When does the well e^(−r) + 12r e^(−2r) first bind in the s wave? Pointwise and averaged bounds

Take H = −∇² − g v(r) (ħ = 1, mass ½) in the continuum in three dimensions, with v(r) = e^(−r) + 12r e^(−2r). Bound states with ℓ = 0 appear at g = g₁, g₂, …. Write the radial function at zero energy as f/r, and bound g₁ by iterating from f₀ = 1. Compare the start 1 − e^(−2r), and the case of v multiplied by e^(−r).

Bounds are rounded outwards (lower ones down, upper ones up), and Temple's parameter ρ is rounded down. Errors and gaps come from the printed numbers.

Let h = Gf be the bounded solution of −h″ = v f with h(0) = 0. G has a positive kernel and eigenvalues 1/gⱼ, so g₁ lies between the extremes of f/Gf for any positive f (Collatz–Wielandt). Put fₙ₊₁ = Gfₙ.

v f₀ = e^(−r) + 12r e^(−2r)
f₁ = 4 − e^(−r) − (3 + 3r)e^(−2r)
f₀/f₁ has its minimum 1/4 = 1/4 = 0.25 at r = ∞, and diverges at r = 0.
v f₁ = 4e^(−r) − (1 − 48r)e^(−2r) − (3 + 15r)e^(−3r) − (36r + 36r²)e^(−4r)
f₂ = 3553/288 − 4e^(−r) − (47/4 + 12r)e^(−2r) + (13/9 + 5r/3)e^(−3r) + (63/32 + 9r/2 + 9r²/4)e^(−4r)
f₁/f₂ has its minimum 4/(3553/288) = 1152/3553 ≈ 0.32423 at r = ∞, and has its maximum, from the slopes, 4/(227/24) = 96/227 ≈ 0.42291 at r = 0.
v f₂ = 3553e^(−r)/288 − (4 − 3553r/24)e^(−2r) − (47/4 + 60r)e^(−3r) + (13/9 − 418r/3 − 144r²)e^(−4r) + (63/32 + 131r/6 + 89r²/4)e^(−5r) + (189r/8 + 54r² + 27r³)e^(−6r)
f₃ = 361521/10000 − 3553e^(−r)/288 − (3457/96 + 3553r/96)e^(−2r) + (23/4 + 20r/3)e^(−3r) + (275/36 + 425r/24 + 9r²)e^(−4r) − (38501/60000 + 1189r/750 + 89r²/100)e^(−5r) − (53/96 + 65r/32 + 9r²/4 + 3r³/4)e^(−6r)
f₂/f₃ has its minimum (3553/288)/(361521/10000) = 2220625/6507378 ≈ 0.34125 at r = ∞, and has its maximum, from the slopes, (227/24)/(26821/1000) = 28375/80463 ≈ 0.35265 at r = 0. Then f₄ is found in the same way, but not written out.

G is symmetric, so aᵢ₊ⱼ = ∫₀^∞ v fᵢ fⱼ dr depends only on i + j, and each aₖ/aₖ₊₁ is a Rayleigh quotient above g₁.
a₀ = 1 + 3 = 4
a₁ = 4 − 1/2 + 12 − 1 − 5/3 − 9/4 − 9/8 = 227/24 ≈ 9.458333, a₀/a₁ = 96/227 ≈ 0.4229075
a₂ = 26821/1000 = 26.821, a₁/a₂ = 28375/80463 ≈ 0.3526466
a₃ ≈ 77.44245, a₂/a₃ ≈ 0.3463346
a₄ ≈ 224.1876, a₃/a₄ ≈ 0.3454359

Temple's inequality needs a number ρ ≤ g₂. Here Tr G = ∫ r v dr = 4, so g₁ ≤ a₁/a₂ ≤ 0.3527 gives g₂ ≥ 1/(4 − 1/0.3527) ≥ 0.858. With ρ = 0.858, g₁ ≥ (ρaₖ₊₁ − aₖ)/(ρaₖ₊₂ − aₖ₊₁) if the numerator is positive, and k = 0 gives about 4.11525/13.5541. The row for fₙ gives the extremes of fₙ₋₁/fₙ, and then Temple's lower and Rayleigh's upper bound from the unrounded moments up to a₂ₙ, each pair with its relative gap.

iterate | least ratio | greatest | gap/g₁ | Temple | Rayleigh | gap/g₁
f₁ | 0.250 | none | open | 0.303 | 0.3527 | 14%
f₂ | 0.324 | 0.423 | 29% | 0.34483 | 0.34544 | 0.18%
f₃ | 0.3412 | 0.3527 | 3.3% | 0.345255 | 0.3452715 | 0.0048%
f₄ | 0.34455 | 0.3464 | 0.54% | 0.34526657 | 0.34526700 | 0.00012%

A validated node count gives 0.345266872 < g₁ < 0.345266873, and g₂ ≈ 2.085. Measured from the middle of that interval, the last step divided the least ratio's error by 5.7 and Rayleigh's by 36. Knowing g₂ ≥ 2.08 would raise Temple's bound at f₂ to 0.3452569, and cut its error from 0.13% to 0.0029%.

Starting instead from f₀ = 1 − e^(−2r):
v f₀ = e^(−r) + 12r e^(−2r) − e^(−3r) − 12r e^(−4r)
f₁ = 253/72 − e^(−r) − (3 + 3r)e^(−2r) + e^(−3r)/9 + (3/8 + 3r/4)e^(−4r)
f₀/f₁ has its minimum 1/(253/72) = 72/253 ≈ 0.28458 at r = ∞, and has its maximum, from the slopes, 2/(35/12) = 24/35 ≈ 0.68571 at r = 0.
v f₁ = 253e^(−r)/72 − (1 − 253r/6)e^(−2r) − (3 + 15r)e^(−3r) + (1/9 − 36r − 36r²)e^(−4r) + (3/8 + 25r/12)e^(−5r) + (9r/2 + 9r²)e^(−6r)
f₂ = 75823/7200 − 253e^(−r)/72 − (247/24 + 253r/24)e^(−2r) + (13/9 + 5r/3)e^(−3r) + (565/288 + 9r/2 + 9r²/4)e^(−4r) − (29/600 + r/12)e^(−5r) − (1/12 + 7r/24 + r²/4)e^(−6r)
f₁/f₂ has its minimum (253/72)/(75823/7200) = 2300/6893 ≈ 0.33367 at r = ∞, and has its maximum, from the slopes, (35/12)/(949/120) = 350/949 ≈ 0.36881 at r = 0.
a₀ = 1 + 3 − 2/3 − 3/2 + 1/5 + 1/3 = 71/30 ≈ 2.366667
a₁ = 11286571/1693440 ≈ 6.664878, a₀/a₁ = 4007808/11286571 ≈ 0.3550953
a₂ ≈ 19.21999, a₁/a₂ ≈ 0.3467680
So a₁/a₂ gives g₁ ≤ 0.3468, an error of 0.44% instead of 2.2%, and f₁/f₂ lies between 0.333 and 0.369, a gap of 10% instead of 29%.

For v multiplied by e^(−r), from f₀ = 1:
v f₀ = e^(−2r) + 12r e^(−3r)
f₁ = 41/36 − e^(−2r)/4 − (8/9 + 4r/3)e^(−3r)
f₀/f₁ has its minimum 1/(41/36) = 36/41 ≈ 0.87805 at r = ∞, and diverges at r = 0.
v f₁ = 41e^(−2r)/36 + 41r e^(−3r)/3 − e^(−4r)/4 − (8/9 + 13r/3)e^(−5r) − (32r/3 + 16r²)e^(−6r)
f₂ = 650407/648000 − 41e^(−2r)/144 − (82/81 + 41r/27)e^(−3r) + e^(−4r)/64 + (118/1125 + 13r/75)e^(−5r) + (14/81 + 16r/27 + 4r²/9)e^(−6r)
f₁/f₂ has its minimum (41/36)/(650407/648000) = 738000/650407 ≈ 1.1347 at r = ∞, and has its maximum, from the slopes, (11/6)/(13283/10800) = 19800/13283 ≈ 1.4906 at r = 0.
a₀ = 1/2 + 4/3 = 11/6 ≈ 1.833333
a₁ = 41/72 + 41/27 − 1/16 − 8/45 − 13/75 − 8/27 − 4/27 = 13283/10800 ≈ 1.229907, a₀/a₁ = 19800/13283 ≈ 1.490627
a₂ ≈ 0.9982499, a₁/a₂ ≈ 1.232064
a₃ ≈ 0.8252576, a₂/a₃ ≈ 1.209622
a₄ ≈ 0.6840234, a₃/a₄ ≈ 1.206476
Tr G = 41/36 ≈ 1.13889 and g₁ ≤ a₁/a₂ ≤ 1.233 allow ρ = 3.05. Temple's quotient at f₂ is about 1.51879/1.26101, so the moments give 1.2044 ≤ g₁ ≤ 1.20648, while f₁/f₂ lies between 1.134 and 1.50. These gaps are 0.17% and 30% of the node count's g₁ ≈ 1.206.